A spin glass with unequal bonds on the Shastry–Sutherland lattice, repeating every 16 sites

The infinite Shastry–Sutherland lattice has sites (1,−2), (−2,−1), (2,1), (−1,2), repeated with periods (6,0) and (0,6), with metric R² = x² + y². Spins σ = ±1 have H = −Σ J σσ′, with bonds on the pairs at R² = 8 and those at 10. The couplings have periods (12,0) and (0,12). A cell's sites are a (1,−2), b (7,−2), c (−2,−1), d (4,−1), e (2,1), f (8,1), g (−1,2), h (5,2), i (1,4), j (7,4), k (−2,5), l (4,5), m (2,7), n (8,7), o (−1,8), p (5,8). Two letters name a bond, which may cross into the next cell. Unless listed, J = 1.

Sample 1: J = −1 on ae, ao, bd, bf, cf, hl, im, jk, mo, mp, no; J = −2 on dp, hj, il, ko; J = 2 on bc, gi, gk, kn; J = −3 on ad, co, eg; J = 3 on am, bn, bp, eh, fh.
Sample 2: J = −1 on ao, co, ik, kn; J = 2 on ac, jk; J = 3 on fh, fj, mo.
Sample 3: J = −1 on ad, bc, bn, cg, dh, eg, eh, hl, jn, ko; J = −2 on ae, ao, bp, cf; J = 2 on bf, fg, gi, lp; J = −3 on fj; J = 3 on ac, co, fh, im, jk, np.
Sample 4: J = −1 on ac, am, cf, dp, fj; J = 2 on ae, ao, bp, hj, jk, no; J = −3 on eg; J = 3 on bc, cg, fg, gk, hl, jl, ko, mo, mp.

Bound each sample's ground-state energy per cell, E₀, over all configurations of the infinite lattice.

Per cell, E = −S + 2W, where S is the sum of the strengths |J|, and W is that sum over the broken (positive) terms. A loop with a negative product of J is frustrated: it must break a bond. If such loops are weighted so that those through each term add to at most its strength, their total weight is at most W. Those tried here repeat no letter, and loops must close in the infinite lattice.

Sample 1 has S = 64. Its shortest candidates have 3 terms (cfg, egi, fhj, jkn, lmp), and the best weights give W ≥ 5. Breaking cf, ei, fj, jk, lm in every cell would pay for these, but gives adpm no break. Allowing up to 4, 5 terms (13, 27 candidates) gives 6, 7.
The certificate puts weight 1 on cfg, egi, fhj, jkn, lmp, ikom, egilh. So E₀ ≥ −64 + 2·7 = −50.
Setting σ = +1 only on d, e, f, h, i, o breaks fg, fj, gi, ik, jk, mp, so W = 7 and E₀ = −50. The shortest loops proved 71% of W.

Sample 2 has S = 48. Its shortest candidates have 3 terms (amo, gik, jkn, kno), and the best weights give W ≥ 3. Breaking am, gi, kn in every cell would pay for these, but gives bcon no break. Allowing up to 4 terms (8 candidates) gives 4.
The certificate puts weight 1 on amo, gik, jkn, bcon. So E₀ ≥ −48 + 2·4 = −40.
Setting σ = +1 on the whole cell breaks ao, co, ik, kn, so W = 4 and E₀ = −40. The shortest loops proved 75% of W.

Sample 3 has S = 62. Its shortest candidates have 3 terms (aco, amo, bdp, egi, fhj, hjl, jkn, kno), and the best weights give W ≥ 6. Breaking ao, bd, eg, hj, kn in every cell would pay for these, but gives adpm no break. Allowing up to 4, 5, 6, 7 terms (16, 32, 72, 152 candidates) gives 9, 10, 10, 11.
The certificate puts weight 2 on aco; 1 on egi, fhj, kno, bdhf, fgkj, jlpn, fgikj, aehfbpm, acomlpd. So E₀ ≥ −62 + 2·11 = −40.
Setting σ = +1 only on a, b, f, g, h breaks ac, am, bd, gi, gk, hj, jn, ko, so W = 11 and E₀ = −40. The shortest loops proved 55% of W. A ground state can break terms with spare strength only at zero density, and here these are ae, bc, bn, bp, cf, cg, de, hl, il, im, jk, np.

Sample 4 has S = 66. Its shortest candidates have 3 terms (aco, amo, bcf, bdp, cfg, egi, fhj), and the best weights give W ≥ 6. Breaking ac, am, bd, cf, ei, fh in every cell would pay for these, but gives fgkj no break. Allowing up to 4, 5 terms (11, 25 candidates) gives 6, 8.
The certificate puts weight 1 on cfg, egki, fgkj, aegco, adbpm, acbno, bfhdp, egilh. So E₀ ≥ −66 + 2·8 = −50.
Setting σ = +1 on the whole cell breaks ac, am, cf, dp, eg, fj, so W = 8 and E₀ = −50. The shortest loops proved 75% of W. Strength is spare on ae, bc, cg, de, fg, gk, hj, hl, im, jk, jl, jn, kn, ko, lm, lp, mo, mp, no, np.

All this took 0.2 s, with the cell's loops already listed.